³⁶Ar in the d5/2–s1/2–d3/2 shell model with a surface delta force, spin 4

³⁶Ar is modelled as ten protons and ten neutrons outside an inert ¹⁶O core, in the finite basis of the orbits 0d5/2, 1s1/2 and 0d3/2 at ε = 0, 0.9 and 5.1 MeV. They interact only through the surface delta force −4πA δ(Ω₁₂), with all radial integrals set to 1 and A = 1.5 MeV for pairs of isospin 0 and 1 MeV for isospin 1. Bound E, the lowest of the 109 levels with spin I = 4.

After allowing for any numerical error, bounds are rounded outwards (lower ones down, upper ones up). Gaps come from the printed numbers.

Diagonal elements of the interaction V, in MeV:
d5/2–d5/2, J = 0…5: −3.00, −2.44, −0.69, −1.37, −0.29, −2.14
d5/2–s1/2, J = 2, 3: −1.20, −3.00 (T = 0) and −1.20, 0 (T = 1)
d5/2–d3/2, J = 1…4: −5.40, −2.14, −1.11, −2.14 (T = 0) and 0, −0.34, 0, −1.14 (T = 1)
s1/2–s1/2, J = 0, 1: −1.00, −1.50
s1/2–d3/2, J = 1, 2: −3.00, −1.80 (T = 0) and 0, −0.80 (T = 1)
d3/2–d3/2, J = 0…3: −2.00, −1.80, −0.40, −1.80
Between J = 0 pairs in d5/2, s1/2, d3/2, V ≈ [−3.00, −1.73, −2.45; −1.73, −1.00, −1.41; −2.45, −1.41, −2.00].

Average over all determinants of protons (d5/2)⁶ (s1/2)² (d3/2)², neutrons (d5/2)⁶ (s1/2)² (d3/2)². Pair counts times means of the unrounded V, isospin 0 then 1, are 21·(−1.9286) + 45·(−0.6000) for d5/2–d5/2, 12·(−2.2500) + 36·(−0.5000) for d5/2–s1/2, 12·(−2.2500) + 36·(−0.5000) for d5/2–d3/2, 3·(−1.5000) + 3·(−1.0000) for s1/2–s1/2, 4·(−2.2500) + 12·(−0.5000) for s1/2–d3/2 and 2.5·(−1.8000) + 3.5·(−0.6667) for d3/2–d3/2. With Σε = 24, this centroid, taken without regard to spin, is −162.83.

H is the sum over 190 pairs of V + (ε₁ + ε₂)/19, whose lowest eigenvalues, with their (J, T), are at least −8.808 (1, 0), −5.815 (0, 1), −5.073 (3, 0), −4.912 (2, 0), −4.806 (1, 0), −3.259 (2, 1), −2.143 (5, 0), −1.875 (4, 0), −1.668 (3, 0) and −1.223 (4, 1). So E ≥ 190·(−8.808) ≥ −1673.52. By Yang's bound one pair state holds at most 20·6/(2·24) = 5/2 pairs, so filling the multiplets gives E ≥ (15/2)·(−8.808) + (15/2)·(−5.815) + (35/2)·(−5.073) + (25/2)·(−4.912) + (15/2)·(−4.806) + (75/2)·(−3.259) + (55/2)·(−2.143) + (45/2)·(−1.875) + (35/2)·(−1.668) + (65/2)·(−1.223) ≥ −588.17.

Minimizing ⟨H⟩ over two-body density matrices that obey necessary conditions gives a lower bound. Coupled to good angular momentum, the matrix has 63 entries, with ⟨I²⟩ = 20 (which fixes the spin only on average). D, Q and G require ⟨O†O⟩ ≥ 0 for O = aa, a†a† and a†a, and T1 and T2 require ⟨O†O + OO†⟩ ≥ 0 for a†a†a† and a†a†a, in blocks labelled by the rank and isospin of O. Where a row's optimum clearly violates a block not yet imposed, one is named.
conditions | blocks, largest size | E ≥ | gap | violated eigenvalue | time
D | 10, 5 | −1197.17 | 16112% | G(0, 1): −20 | 40 ms
DQ | 20, 5 | −179.96 | 168% | G(0, 1): −0.35 | 50 ms
DG | 22, 8 | −181.02 | 185% | Q(1, 0): −0.19 | 0.1 s
DQG | 32, 8 | −171.98 | 43% | T2(3/2, 1/2): −0.060 | 90 ms
+T1 | 45, 22 | −171.98 | 43% | T2(3/2, 1/2): −0.060 | 0.2 s
+T2 | 60, 66 | −170.61 | 22% | – | 0.8 s
From above, diagonalization (225 states, 0.1 s) gives −169.21. So −170.61 ≤ E ≤ −169.21 MeV, with the lower bound from the +T2 row, whose own certificate isn't printed. Gaps to that upper bound are shares of 6.38 MeV, the trial state's gain below the centroid.

In the trial state, the DQG certificate's squares make up its gap of 2.77 MeV (G 70%, Q 30%). Of its 12 G blocks, these matter most. Listed, from unrounded values, are the lowest eigenvalue at the DQ optimum, the MeV lost if the block is dropped, its squares' value in the trial state, and the main transitions in its leading square (where that is well determined).
block | eigenvalue | loss | value | transitions
(0, 1) | −0.35 | 1.4 | 0.39 | 57% d5/2→d5/2, 25% d3/2→d3/2, 18% s1/2→s1/2
(2, 0) | −0.20 | 0.47 | 0.96 | 33% s1/2→d5/2, 33% d3/2→s1/2, 24% d5/2→s1/2
(1, 0) | −0.10 | 0.46 | 0.21 | 74% d3/2→d5/2, 10% s1/2→s1/2, 9% d3/2→d3/2
(0, 0) | 0.21 | 0.076 | 0.32 | –
(1, 1) | −0.08 | 0.0052 | 0.04 | 63% d3/2→d5/2, 17% d5/2→d3/2, 11% d5/2→d5/2

The orbits' occupations (uncertified), and the number of pairs in the fullest J = 0 isotriplet:
optimum | d5/2 | s1/2 | d3/2 | pairs
DQ | 9.64 | 3.41 | 6.94 | 2.21
DQG | 10.39 | 3.56 | 6.05 | 2.49
+T1 | 10.39 | 3.56 | 6.05 | 2.49
+T2 | 10.53 | 3.54 | 5.93 | 2.72
diagonalization | 10.78 | 3.51 | 5.71 | 2.58

With ⟨H⟩ ≤ −169.2 (just above the upper bound) added, the last rung proves that the lowest state has, on average, 9.87 to 11.23 nucleons in d5/2, 2.92 to 3.94 in s1/2 and 5.09 to 6.63 in d3/2. So d5/2 holds at least 0.77 fewer than the 12 of simple filling.